Order of two Bloch levels at Γ in a simple cubic lattice with space group P4₂32

A particle in the infinite continuum has H = −∇² + V, with

V = −1.5 C₁ − 2.5 C₂
C₁ = cos 2x cos y − cos 2x cos z + cyclic
C₂ = sin 3x sin y sin z + cyclic

Lengths are in units of a/2π and energies of (2πħ/a)²/2m, for a cube of side a. Reciprocal vectors G = (h, j, l) have integer entries, and |G|² = h² + j² + l².

At Bloch vector k = (0, 0, 0), sector A is odd under (x, y, z) → (−x + π, z + π, y + π) and (z + π, y + π, −x + π). Sector B is even under (−x + π, −z + π, −y + π), and odd under (−x, y, −z). Bound their lowest levels, E_A and E_B, and Δ = E_B − E_A. “+ cyclic” adds the two images, under x → y → z → x, of all the terms before it in its sum.

Bounds are rounded outwards (lower ones down, upper ones up), and each term in a sum's upper bound is rounded up. Percentages, and bounds on Δ for this V, come from the printed numbers.

Term by term V ≥ −(1.5×6 + 2.5×3) = −16.5, and subdividing the cell proves V ≥ v = −7.51.

Sector A has symmetrized waves of kinetic energy 1, 3, 5, …, of which five are needed.

function | kinetic energy t | mean square
f₁ = cos x + cos y + cos z | 1 | 3/2
f₂ = sin 2x sin y sin z + cyclic | 6 | 3/8
f₃ = cos 3x cos y − cos 3x cos z + cyclic | 10 | 3/2
f₄ = sin 3x sin 2y sin z + sin 3x sin y sin 2z + cyclic | 14 | 3/4
f₅ = sin 4x sin y sin z + cyclic | 18 | 3/8

C₁f₁ = (1/2) f₃
C₂f₁ = (1/2) f₂ + (1/2) f₄ + (1/2) f₅
Vf₁ = −1.25 f₂ − 0.75 f₃ − 1.25 f₄ − 1.25 f₅

So f₁ has energy θ = 1, and squared couplings (after normalization) w₂ = 1.25²/4 = 0.390625, w₃ = 0.75² = 0.5625, w₄ = 1.25²/2 = 0.78125 and w₅ = 1.25²/4 = 0.390625. W = V − v is nonnegative with mean 7.51 in f₁, so Cauchy–Schwarz gives W ≥ |Wf₁⟩⟨Wf₁|/⟨f₁, Wf₁⟩ (Aronszajn). This rank-one term lifts the lowest level of −∇² + v from −6.51 to at least E, for any E between that and the next level, −4.51, at which Σ w/(t + v − E) ≤ 7.51²/(E + 6.51) − 7.51. At E = −4.52 the left side is 0.390625/3.01 + 0.5625/7.01 + 0.78125/11.01 + 0.390625/15.01 ≤ 0.130 + 0.081 + 0.071 + 0.027 = 0.309 and the right is at least 20.831, so E_A ≥ −4.52. V averages 0 in f₂, so f₁ + u f₂ has energy (1 − 0.625 u + 1.5 u²)/(1 + 0.25 u²), and u = 0.25 gives E_A ≤ 0.93.

Sector B starts at t = 1, 2, 2, …, of which nine are needed.

function | t | mean square
g₁ = sin x | 1 | 1/2
g₂ = sin x cos y − sin x cos z | 2 | 1/2
g₃ = cos 2x sin y sin z | 6 | 1/8
g₄ = sin x cos 2y cos z − sin x cos y cos 2z | 6 | 1/4
g₅ = sin 2x cos 2y − sin 2x cos 2z | 8 | 1/2
g₆ = sin 3x cos y − sin 3x cos z | 10 | 1/2
g₇ = sin 3y sin z + sin y sin 3z | 10 | 1/2
g₈ = cos 2x sin 3y sin z + cos 2x sin y sin 3z | 14 | 1/4
g₉ = cos 4x sin y sin z | 18 | 1/8

C₁g₁ = −(1/2) g₂ + g₄ − (1/2) g₅ + (1/2) g₆
C₂g₁ = (1/2) g₃ + (1/2) g₇ − (1/2) g₈ − (1/2) g₉
Vg₁ = 0.75 g₂ − 1.25 g₃ − 1.5 g₄ + 0.75 g₅ − 0.75 g₆ − 1.25 g₇ + 1.25 g₈ + 1.25 g₉

Here θ = 1, and w₂ = 0.75² = 0.5625, w₃ = 1.25²/4 = 0.390625, w₄ = 1.5²/2 = 1.125, w₅ = 0.75² = 0.5625, w₆ = 0.75² = 0.5625, w₇ = 1.25² = 1.5625, w₈ = 1.25²/2 = 0.78125 and w₉ = 1.25²/4 = 0.390625. Now W has mean 7.51, and E = −5.53 lies between −6.51 and −5.51. The sum is 0.5625/0.02 + 1.515625/4.02 + 0.5625/6.02 + 2.125/8.02 + 0.78125/12.02 + 0.390625/16.02 ≤ 28.125 + 0.378 + 0.094 + 0.265 + 0.065 + 0.025 = 28.952, against 7.51²/0.98 − 7.51 ≥ 50.041, so E_B ≥ −5.53. V averages 0 in g₂, so g₁ + u g₂ has energy (1 + 1.5 u + 2 u²)/(1 + u²), and u = −0.54 gives E_B ≤ 0.60.

So far −6.46 ≤ Δ ≤ 5.12, which leaves the order open. Now let P project on a sector's n functions of least kinetic energy, listed above or not. Ritz's upper bound ignores the rest. Schur's lower bound keeps the couplings to them, but lowers V to −7.51 among them. Aronszajn's lowers W = V + 7.51 ≥ 0 to WP(PWP)⁻¹PW, and also bounds the second level, which Temple's inequality needs.

sector | n | Ritz (upper) | Schur | Aronszajn | Temple | (upper − best lower)/splitting | time
A | 1 | 1.00 | −4.52 | −4.52 | no bound | 436% | 4 ms
A | 3 | 1.00 | −1.68 | −1.62 | no bound | 207% | 4 ms
A | 7 | 0.86 | 0.66 | 0.67 | −0.08 | 15% | 5 ms
A | 16 | 0.7726 | 0.7684 | 0.7685 | 0.7366 | 0.32% | 5 ms
A | 37 | 0.77011 | 0.76972 | 0.76972 | 0.76298 | 0.031% | 6 ms
A | 83 | 0.76979309 | 0.76979252 | 0.76979252 | 0.76977327 | 4.5×10⁻⁵% | 18 ms
B | 1 | 1.00 | −5.61 | −5.53 | no bound | 516% | 2 ms
B | 3 | 0.60 | −4.92 | −4.56 | no bound | 408% | 2 ms
B | 7 | 0.16 | −2.56 | −2.09 | no bound | 178% | 3 ms
B | 16 | −0.18 | −0.93 | −0.82 | −6.92 | 51% | 5 ms
B | 38 | −0.465 | −0.511 | −0.510 | −0.968 | 3.6% | 12 ms
B | 87 | −0.4939 | −0.4965 | −0.4964 | −0.5461 | 0.20% | 33 ms
B | 195 | −0.495905 | −0.495929 | −0.495929 | −0.496817 | 0.0019% | 0.1 s

Hence −1.26572209 ≤ Δ ≤ −1.26569752, and B is lower. Among all the levels at this k (uncertified), E_A is band 7 and E_B is shared by bands 4 to 6.

First-order perturbation theory gives Δ = 0, missing the splitting. Second order gives 1 − 0.390625/5 − 0.5625/9 − 0.78125/13 − 0.390625/17 ≈ 0.7763 for A, which is provably too high, by about 0.51% of |Δ|. For B it gives 1 − 0.5625/1 − 1.515625/5 − 0.5625/7 − 2.125/9 − 0.78125/13 − 0.390625/17 ≈ −0.2652, which is provably too high, by about 18% of |Δ|.

By Hellmann–Feynman, ⟨C⟩ is a level's slope in that term's amplitude. Every term has mean 0 in f₁ and g₁. The means in the converged states are uncertified, and the last column is proved.

term | mean in state A | in state B | Δ without the term
C₁ | 0.11 | 1.70 | [−0.247, −0.246]
C₂ | 0.13 | 0.13 | [−1.27, −1.26]